The order of the low levels of BH₃⁶⁺ (line with spacings R, 2R and R, R = 1.25 bohr)

Two electrons move in the continuum around fixed nuclei: H(1), B, H(2) and H(3) lie on a line in that order, with spacings R, 2R and R, where R = 1.25. In atomic units Ĥ = h₁ + h₂ + 1/r₁₂, with h = −∇²/2 − 1/r_H(1) − 5/r_B − 1/r_H(2) − 1/r_H(3). Energies omit the nuclear repulsion, 1/1.25 + 5/1.25 + 5/2.5 + 1/3.75 + 5/3.75 + 1/5 = 8.6. The point group is C∞v, of whose rotations about the z axis only multiples of 45° are used to sort the states. Levels are numbered 1¹Σ⁺, 2¹Σ⁺, … in each sector. How much of their order can be proved?

Bounds are rounded outwards (lower ones down, upper ones up). Gaps come from the printed numbers.

The states of h below −2.21 are counted by the eigenvalues above 1 of its Birman–Schwinger kernel. Expanding that in 1540 Sturmians, with a bound on the rest, shows that eigenvalue number 16 is at most 0.945, so there are only 15: 7×σ + 3×π + δ. Gaussian orbitals |i⟩ approximate those, and 7×σ + 3×π + δ more allow for correlation. Bounds on their residuals prove h ≥ Σ eᵢ|i⟩⟨i| − 2.21(1 − P), where P projects on all 30. These are the main ones used below, with their radius about the centre of charge, their mean inverse distance from each kind of centre (which shows where they sit) and their e:

orbital | √⟨r²⟩ | ⟨1/r_H(1)⟩ | ⟨1/r_B⟩ | ⟨1/r_H(2)⟩ | ⟨1/r_H(3)⟩ | e
1σ | 0.717 | 0.80 | 5.00 | 0.40 | 0.27 | −13.969
2σ | 1.57 | 1.41 | 1.24 | 0.32 | 0.23 | −4.938
3σ | 1.11 | 0.53 | 1.24 | 0.53 | 0.32 | −4.468
1π | 1.24 | 0.71 | 1.29 | 0.38 | 0.26 | −4.468
4σ | 2.2 | 0.32 | 0.50 | 1.26 | 0.77 | −3.316

Without repulsion a configuration has its bare energy, the sum of its e. A state with an electron outside P is only known to lie above −13.969 − 2.21 = −16.179, a ceiling on every bound from these orbitals. Bazley's projection restores part of the repulsion: by Cauchy–Schwarz, 1/r₁₂ is at least the operator that is (Q r₁₂ Q)⁻¹ on a set Q of configurations and 0 elsewhere, so that replacement lowers every level. Here Q holds all 900 products, and the true Ĥ in the same space gives upper bounds (18 s). Each gap is relative to the level's distance below the one-electron ion at −13.967.

level | leading configuration (uncertified) | its bare energy | lower | upper | gap
1¹Σ⁺ | (1σ)² 98% | −13.969 − 13.969 = −27.938 | −25.169 | −24.957 | 1.9%
1³Σ⁺ | 1σ 2σ 96% | −13.969 − 4.938 = −18.907 | −17.899 | −17.888 | 0.28%
2¹Σ⁺ | 1σ 2σ 95% | −13.969 − 4.938 = −18.907 | −17.790 | −17.758 | 0.84%
2³Σ⁺ | 1σ 3σ 93% | −13.969 − 4.468 = −18.437 | −17.522 | −17.513 | 0.25%
3¹Σ⁺ | 1σ 3σ 87% | −13.969 − 4.468 = −18.437 | −17.423 | −17.395 | 0.82%
1³Π | 1σ 1π 97% | −13.969 − 4.468 = −18.437 | −17.354 | −17.340 | 0.42%
1¹Π | 1σ 1π 94% | −13.969 − 4.468 = −18.437 | −17.259 | −17.227 | 0.98%
3³Σ⁺ | 1σ 4σ 92% | −13.969 − 3.316 = −17.285 | −16.827 | −16.817 | 0.35%
4¹Σ⁺ | 1σ 4σ 86% | −13.969 − 3.316 = −17.285 | −16.798 | −16.780 | 0.64%

The same calculation puts every other level at −16.179 or above, so exactly 4·1 + 1·2 + 3·3 + 1·6 = 21 states lie lower, counting each level's spin and spatial degeneracy. The proved order is 1¹Σ⁺ < 1³Σ⁺ < 2¹Σ⁺ < 2³Σ⁺ < 3¹Σ⁺ < 1³Π < 1¹Π < 3³Σ⁺ < 4¹Σ⁺.

Separate Temple–Lehmann bounds with correlated Gaussians, listed only where they beat Bazley's and at least halve the gap, narrow 1¹Σ⁺ to [−24.9666481, −24.9666342], 1³Σ⁺ to [−17.890636, −17.889643], 2¹Σ⁺ to [−17.7653, −17.7612], 3¹Σ⁺ to [−17.4010, −17.3971] and 1³Π to [−17.342509, −17.342113].

Where one configuration makes up at least half of both a triplet and a singlet of the same symmetry, the best of these enclosures test Hund's rule. The means are those of the pure configuration in each spin:

configuration | levels | ⟨r₁₂⟩ | ⟨1/r₁₂⟩ | singlet − triplet | lower level
1σ 2σ | 1³Σ⁺, 2¹Σ⁺ | 1.11, 1.06 | 1.08, 1.26 | [0.124343, 0.129436] | triplet
1σ 3σ | 2³Σ⁺, 3¹Σ⁺ | 1.22, 1.19 | 0.983, 1.19 | [0.1120, 0.1249] | triplet
1σ 1π | 1³Π, 1¹Π | 1.04, 0.982 | 1.16, 1.34 | [0.083113, 0.115509] | triplet
1σ 4σ | 3³Σ⁺, 4¹Σ⁺ | 2.56, 2.55 | 0.468, 0.493 | [0.019, 0.047] | triplet